Which solvable potential comes closest to the Cornell potential for bottom–charm mesons?

In the continuum in three dimensions, H = −0.4∇² + V(r), in GeV and GeV⁻¹, for a reduced mass of 1.25, with V(r) = −0.4/r + 0.15r. With n radial nodes, bound the levels (n = 0, ℓ = 3), (n = 0, ℓ = 4), (n = 0, ℓ = 6) and (n = 2, ℓ = 3) by pointwise comparison with solvable potentials. Errors, in brackets, are relative to the kinetic energy.

Bounds are rounded outwards (lower ones down, upper ones up). Errors and the gap come from the printed numbers.

Let U be V plus the centrifugal term. If U − W ≥ c everywhere, min–max puts each level above c plus W's level, and U − W ≤ c puts it below. Each c is proved in interval arithmetic, for rounded parameters. Only some of the forms tried are listed. On each side the last is the best, leaving aside any that barely improves on a simpler one. Errors are measured from the middle of the node count's interval.

For n = 0, ℓ = 3, U = −0.4/r + 0.15r + 4.8/r², and a validated node count gives 0.95649 < E < 0.95650, with a kinetic energy near 0.383.
- The Coulomb form, W = 0.4[s(s − 1)/r² − b/r], has the level 0.4[−b²/(2n + 2s)²]. With s = 4 and b = 7.66: W = 4.8/r² − 3.064/r and U − W ≥ 1.2642, tightest at r ≈ 4.2. Adding 0.4[−(7.66/8)²] ≈ −0.3667 gives E ≥ 0.897 (16%).
- The Pöschl–Teller form, W = 0.4[α²s(s − 1)/sinh²(αr) − α²b(b + 1) sech²(αr)], has the level 0.4[−α²(b − s − 2n)²] if b > s + 2n. With α = 0.13, s = 3.66 and b = 14.5: W = 0.065812656/sinh²(0.13r) − 1.51931 sech²(0.13r) and U − W ≥ 1.74836, tightest at r ≈ 3.0. Adding 0.4[−(0.13·10.84)²] ≈ −0.79434 gives E ≥ 0.9540 (0.65%).
- From below, the search found no gain from moving s away from 4 in the Coulomb form.
- The oscillator form, W = 0.4[s(s − 1)/r² + b²r²], has the level 0.4[b(4n + 2s + 1)]. With s = 4 and b = 0.215: W = 4.8/r² + 0.01849r² and U − W ≤ 0.2119, tightest at r ≈ 4.6. Adding 0.4[0.215·9] ≈ 0.7740 gives E ≤ 0.986 (7.7%).
- The trigonometric Rosen–Morse form, W = 0.4[s(s − 1)α²/sin²(αr) − bα cot(αr)], has the level 0.4[−b²/(2n + 2s)² + α²(n + s)²] inside a wall at π/α. With α = 0.22, s = 4.98 and b = 8.02: W = 0.383722944/sin²(0.22r) − 0.70576 cot(0.22r) and U − W ≤ 0.739, tightest at r ≈ 3.2 and 5.7. Adding 0.4[1.0956² − (8.02/9.96)²] ≈ 0.22078 gives E ≤ 0.9598 (0.86%).
- From above, the search found no gain from moving s away from 4 in the oscillator form.
The gap is 1.5%. This is how far the two best curves lie from U:
r | 2.3 | 3.3 | 4.4 | 5.7 | 7.1
probability inside r | 2% | 16% | 50% | 85% | 98%
Pöschl–Teller, below | 0.00668 | 0.00049 | 0.00158 | 0.00084 | 0.01254
trigonometric Rosen–Morse, above | 0.02032 | 0.00006 | 0.00172 | 0.00003 | 0.01266

For n = 0, ℓ = 4, U = −0.4/r + 0.15r + 8/r², and a validated node count gives 1.12486 < E < 1.12487, with a kinetic energy near 0.430.
- Coulomb, with s = 5 and b = 10.1: W = 8/r² − 4.04/r and U − W ≥ 1.4778, tightest at r ≈ 4.9. Adding 0.4[−(10.1/10)²] ≈ −0.4080 gives E ≥ 1.069 (13%).
- Pöschl–Teller, with α = 0.11, s = 4.61 and b = 18.5: W = 0.080547764/sinh²(0.11r) − 1.74603 sech²(0.11r) and U − W ≥ 2.05695, tightest at r ≈ 3.8. Adding 0.4[−(0.11·13.89)²] ≈ −0.93379 gives E ≥ 1.1231 (0.41%).
- Oscillator, with s = 5 and b = 0.197: W = 8/r² + 0.0155236r² and U − W ≤ 0.2835, tightest at r ≈ 5.3. Adding 0.4[0.197·11] ≈ 0.8668 gives E ≤ 1.151 (6.1%).
- Trigonometric Rosen–Morse, with α = 0.19, s = 6.23 and b = 10.6: W = 0.470497076/sin²(0.19r) − 0.8056 cot(0.19r) and U − W ≤ 0.85637, tightest at r ≈ 3.9 and 6.4. Adding 0.4[1.1837² − (10.6/12.46)²] ≈ 0.27097 gives E ≤ 1.1274 (0.59%).

For n = 0, ℓ = 6, U = −0.4/r + 0.15r + 16.8/r², and a validated node count gives 1.424809 < E < 1.424810, with a kinetic energy near 0.518.
- Coulomb, with s = 7 and b = 15.8: W = 16.8/r² − 6.32/r and U − W ≥ 1.8846, tightest at r ≈ 6.3. Adding 0.4[−(15.8/14)²] ≈ −0.5095 gives E ≥ 1.375 (9.6%).
- Pöschl–Teller, with α = 0.083, s = 6.49 and b = 28.2: W = 0.09818230356/sinh²(0.083r) − 2.269071264 sech²(0.083r) and U − W ≥ 2.722668, tightest at r ≈ 5.1. Adding 0.4[−(0.083·21.71)²] ≈ −1.298781 gives E ≥ 1.42388 (0.18%).
- Oscillator, with s = 7 and b = 0.175: W = 16.8/r² + 0.01225r² and U − W ≤ 0.3959, tightest at r ≈ 6.5. Adding 0.4[0.175·15] ≈ 1.0500 gives E ≤ 1.446 (4.1%).
- Trigonometric Rosen–Morse, with α = 0.15, s = 8.81 and b = 16.8: W = 0.6192549/sin²(0.15r) − 1.008 cot(0.15r) and U − W ≤ 1.09155, tightest at r ≈ 7.9. Adding 0.4[1.3215² − (16.8/17.62)²] ≈ 0.33491 gives E ≤ 1.4265 (0.33%).

For n = 2, ℓ = 3, U = −0.4/r + 0.15r + 4.8/r², and a validated node count gives 1.48645 < E < 1.48646, with a kinetic energy near 0.546.
- Coulomb, with s = 4 and b = 12.8: W = 4.8/r² − 5.12/r and U − W ≥ 1.6828, tightest at r ≈ 5.6. Adding 0.4[−(12.8/12)²] ≈ −0.4551 gives E ≥ 1.227 (48%).
- Pöschl–Teller, with α = 0.097, s = 3.59 and b = 23.3: W = 0.03499432916/sinh²(0.097r) − 2.130912684 sech²(0.097r) and U − W ≥ 2.4059, tightest at r ≈ 8.5. Adding 0.4[−(0.097·15.71)²] ≈ −0.92887 gives E ≥ 1.4770 (1.7%).
- Oscillator, with s = 4 and b = 0.166: W = 4.8/r² + 0.0110224r² and U − W ≤ 0.4531, tightest at r ≈ 7.1. Adding 0.4[0.166·17] ≈ 1.1288 gives E ≤ 1.582 (17%).
- Trigonometric Rosen–Morse, with α = 0.18, s = 5.35 and b = 10.9: W = 0.3016116/sin²(0.18r) − 0.7848 cot(0.18r) and U − W ≤ 1.0246, tightest at r ≈ 8.7. Adding 0.4[1.323² − (10.9/14.7)²] ≈ 0.4802 gives E ≤ 1.505 (3.4%).

By these comparisons, the step from (n = 0, ℓ = 6) up to (n = 2, ℓ = 3) is between 0.050 and 0.082, which proves their order.